Two-mode Dicke model of 20 + 5 qubits with a diamagnetic term

Qubits with Pauli matrices X, Y, Z form groups of N = 20 and 5, and Σₛ sums over group s. They couple to two untruncated modes through q = a + a†, q′ = b + b† and yₛ = ΣₛXᵢ/√Nₛ. In units of a's quantum,
H = a†a + b†b + Σ₁Zᵢ + 2Σ₂Zᵢ + 0.1q² + 0.6qy₁ + 0.25qy₂ + 0.25q′y₂.
Enclose the ground energy E over all spin sectors, and ⟨q²⟩.

Bounds and percentage ranges are rounded outwards (lower ends down, upper ends up), and product states' energies are rounded up. Gaps and percentage errors come from the printed numbers.

With |A|² = A†A, a†a = |a − a†|²/4 + q²/4 − 1/2, so the commuting coordinates x = (q, q′, y₁, y₂) have the potential xᵀKx/4, with K = [1.4, 0, 1.2, 0.5; 0, 1, 0, 0.5; 1.2, 0, 0, 0; 0.5, 0.5, 0, 0]. The qubits' splittings are Δ = 2, 4. If each group were an oscillator (Holstein–Primakoff), the squared frequencies would be the eigenvalues of diag(1, 1, 2, 4)(K + diag(0, 0, 2, 4)), so z⁴ − 22.4z³ + 108.52z² − 122.24z + 36.8 = 0 and z ≈ 0.502, 0.942, 4.82, 16.1. The unrounded roots estimate E as (Σ√z − 8)/2 − 30 ≈ −30.05415. A product state with ⟨X⟩ = 0, 0, and each mode in its best Gaussian state, gives E ≤ −29.90839. Ritz's method on 18240 permutation-symmetric states about it gives E ≤ −30.05258, a gain of C ≈ 0.144.

From below, subtract |A|²/4 for one operator A on each mode and each qubit, as if the ground state were a Gaussian in x.
For a: A = (a − a†) + 1.01q − 0.022q′ + 0.413y₁ + 0.102y₂. Its commutator leaves (1.01 − 1)/2 = 0.005.
For b: A = (b − b†) − 0.022q + 0.978q′ + 0.004y₁ + 0.101y₂. Its commutator leaves (0.978 − 1)/2 = −0.011.
For a qubit of group 1: A = −icY + 1.422(X − y₁/√20) + (0.579q + 0.006q′ + 1.359y₁ − 0.01y₂)/√20. Its own X has the weight 1.422 + (1.359 − 1.422)/20 = 1.41885, so c = 2/1.41885 ≈ 1.4095923 makes the commutator supply Z. In the sum over the group, Σ(X − y/√N)² = N − y² and its cross terms cancel, so the group costs 20(c² + 1.422²)/4 ≤ 20.04518.
For a qubit of group 2: A = −icY + 2.004(X − y₂/√5) + (0.203q + 0.202q′ − 0.014y₁ + 1.998y₂)/√5. Its own X has the weight 2.004 + (1.998 − 2.004)/5 = 2.0028, so c = 4/2.0028 ≈ 1.997204, and the cost is 5(c² + 2.004²)/4 ≤ 10.00605.
Let W's rows be the linear forms in x that end each A. What is left of K is
K + diag(0, 0, 1.422², 2.004²) − WᵀW = [0.002966, −0.000744, −0.001061, −0.000602; −0.000744, 0.002192, −0.000152, −0.00007; −0.001061, −0.000152, 0.004422, −0.000968; −0.000602, −0.00007, −0.000968, 0.003307].
That is positive semidefinite, with the nonzero pivots 0.0030, 0.0020, 0.0040, 0.0028, so E ≥ 0.005 − 0.011 − 20.04518 − 10.00605 = −30.05723.

With more digits, and with parts of W left out:
restriction | lower bound | gap/C | time
no x in the modes' A (adiabatic) | −31.001 | 6.6 | 10 ms
W diagonal | −31.298 | 8.6 | 10 ms
no q or q′ in the qubits' A | −30.330 | 1.9 | 20 ms
no y in the modes' A | −30.123 | 0.49 | 20 ms
no restriction | −30.05325 | 0.0047 | 20 ms
The oscillator estimate is too low by 0.62% to 1.1% of C.

Re-optimized squares give H + 0.01q² ≥ −30.04131 and H − 0.01q² ≥ −30.06557. Subtracting E ≤ −30.05258 and dividing shows 1.127 ≤ ⟨q²⟩ ≤ 1.299 in the ground state, where a's vacuum has 1.

With one thing changed, and C taken afresh in each row:
change | product state's ⟨X⟩ | its energy | oscillator estimate | E | gap/C
mode–qubit couplings × 0.25 | 0, 0 | −29.9083920 | −29.9158584 | [−29.9158580, −29.9158560] | 2.7e-4
× 0.5 | 0, 0 | −29.908392 | −29.939222 | [−29.939197, −29.939178] | 6.2e-4
× 0.75 | 0, 0 | −29.90839 | −29.98206 | [−29.98189, −29.98176] | 0.0018
× 1.5 | 0.636, 0.368 | −30.612 | unstable | [−31.031, −30.820] | 1.0
× 2 | 0.909, 0.739 | −38.907 | unstable | [−39.245, −38.977] | 3.8
each N × 4 | 0, 0 | −119.90839 | −120.05415 | [−120.05393, −120.05374] | 0.0013
each N × 20 | 0, 0 | −599.908392 | −600.054153 | [−600.054111, −600.054071] | 2.7e-4